Freezing one spin at a time: a lower bound for a C₁₂H₁₂ dication with one hexagon in the Hubbard model

The neutral parent is C₁₂H₁₂, with the SMILES C=CC=C1C=CC=CC1=CC=C. Its 12 carbons, numbered in that order, have one π orbital each, and the 12 bonds are 1–2–…–12 and 4–9. The Hamiltonian is H = −t Σ hᵢⱼ + U Σ nᵢ↑nᵢ↓, where hᵢⱼ = Σσ (c†ᵢσ cⱼσ + h.c.) hops along a bond. Here t = 1 and U = 6, so energies are in units of t.

We bound E₀, the lowest energy of this finite lattice model with 10 π electrons, from below using only 12×12 matrices.

Bounds are rounded outwards (lower ones down, upper ones up), unless marked “about”. Gaps and percentages come from the printed numbers.

The Hückel levels are ±2.263, ±1.596, ±1.516, ±1 (twice) and ±0.183, so 10 free electrons close a shell below a gap of 0.817. Minimizing the one-body part and the interaction separately gives about −14.75. From above, the best determinant found, which breaks spin symmetry with |n↑ − n↓| up to 0.94, gives −5.652 and a Lanczos vector of spin 0 over 627,264 determinants gives E₀ ≤ −7.747, a correlation energy of 2.095.

Every multiplet has a state with five electrons of each spin. Write H = H↑ + H↓, where H↑ has the up spins' one-body terms and half of the interaction. The down electrons don't move in H↑ (a Falicov–Kimball model), so its minimum is found by freezing them on five atoms, raising those by 3, and filling the lowest five levels. H↓ has the same minimum. There are 792 patterns, in 396 symmetry classes, and all were bounded in interval arithmetic in 0.04 s. These are the lowest eight and the highest two. A bond is cut if just one of its ends holds a frozen electron.

frozen on | equivalent patterns | bonds cut | moving electrons there | energy ≥
{1, 3, 5, 10, 12} | 2 | 8 | 0.44 | −4.6014
{1, 3, 6, 10, 12} | 2 | 8 | 0.44 | −4.5878
{1, 2, 8, 10, 12} | 2 | 6 | 0.37 | −4.5486
{1, 2, 6, 10, 12} | 2 | 6 | 0.37 | −4.5281
{1, 3, 4, 10, 12} | 2 | 7 | 0.44 | −4.5260
{1, 3, 6, 8, 12} | 2 | 8 | 0.43 | −4.5171
{1, 3, 5, 7, 12} | 2 | 8 | 0.44 | −4.4789
{1, 2, 6, 8, 12} | 2 | 6 | 0.35 | −4.4713
{3, 4, 5, 9, 10} | 2 | 4 | 0.52 | −3.4674
{2, 4, 6, 9, 11} | 2 | 10 | 0.59 | −3.4387

With {1, 3, 5, 10, 12} frozen, the filled levels are −1.910, −1.147, −0.674, −0.510 and −0.361, and the next is 0.822. Before rounding, the filled levels add up to the table's first energy, so E₀ ≥ 2×(−4.6014) = −9.2028. That closes 79% of the distance from −14.75 to the upper bound and leaves 69% of the correlation energy.

Nothing yet makes the frozen and the moving electrons share one density, as the two spins do at Sᶻ = 0 in any multiplet. Adding Σ wᵢ(nᵢ↑ − nᵢ↓) to H↑ and subtracting it from H↓ leaves H unchanged, and keeps the halves mirror images. A moving electron now pays wᵢ and a frozen one −wᵢ. The table gives mean densities per spin and atom for the pattern above, each rounded on its own, and tuned values of w, with w₁ = 0.

equivalent atoms | frozen | moving | trial state | w
1, 12 | 1 | 0.07 | 0.45 | 0
2, 11 | 0 | 0.85 | 0.43 | 0.12
3, 10 | 1 | 0.10 | 0.38 | 0.08
4, 9 | 0 | 0.58 | 0.40 | 0.18
5, 8 | 1/2 | 0.35 | 0.41 | 0.1
6, 7 | 0 | 0.56 | 0.43 | 0.13

lowest patterns now | bonds cut | filled levels' sum ≥ | Σw over the pattern | energy ≥
{1, 2, 4, 6, 7} | 6 | −3.7106 | 0.56 | −4.2706
{1, 5, 6, 8, 9} | 6 | −3.7587 | 0.51 | −4.2687
{3, 5, 6, 8, 9} | 7 | −3.6778 | 0.59 | −4.2678
{1, 3, 4, 10, 11} | 6 | −3.7981 | 0.46 | −4.2581
{1, 2, 6, 10, 11} | 5 | −3.8075 | 0.45 | −4.2575
{1, 2, 6, 7, 9} | 6 | −3.6974 | 0.56 | −4.2574

So E₀ ≥ 2×(−4.2706) = −8.5412, and the gap shrinks by 45%, to 38% of the correlation energy. For other U and electron numbers N the same steps give:

U | N | a lowest pattern at w = 0 | bonds cut | E₀ ≥ | with tuned w | E₀ ≤ (determinant)
−4 | 10 | {2, 4, 6, 8, 11} | 11 | −27.701 | −27.366 | −25.264
0.5 | 10 | {1, 3, 5, 10, 12} | 8 | −13.947 | −13.747 | −13.679
2 | 10 | {1, 3, 5, 10, 12} | 8 | −12.022 | −11.407 | −10.499
4 | 10 | {1, 3, 5, 10, 12} | 8 | −10.302 | −9.563 | −7.202
8 | 10 | {1, 2, 8, 10, 12} | 6 | −8.504 | −7.939 | −4.912
16 | 10 | {1, 2, 8, 10, 12} | 6 | −7.428 | −6.999 | −4.107
6 | 8 | {1, 2, 3, 12} | 2 | −10.944 | −10.074 | −7.113
6 | 12 | {1, 3, 5, 7, 9, 11} | 12 | −6.310 | −6.310 | −3.874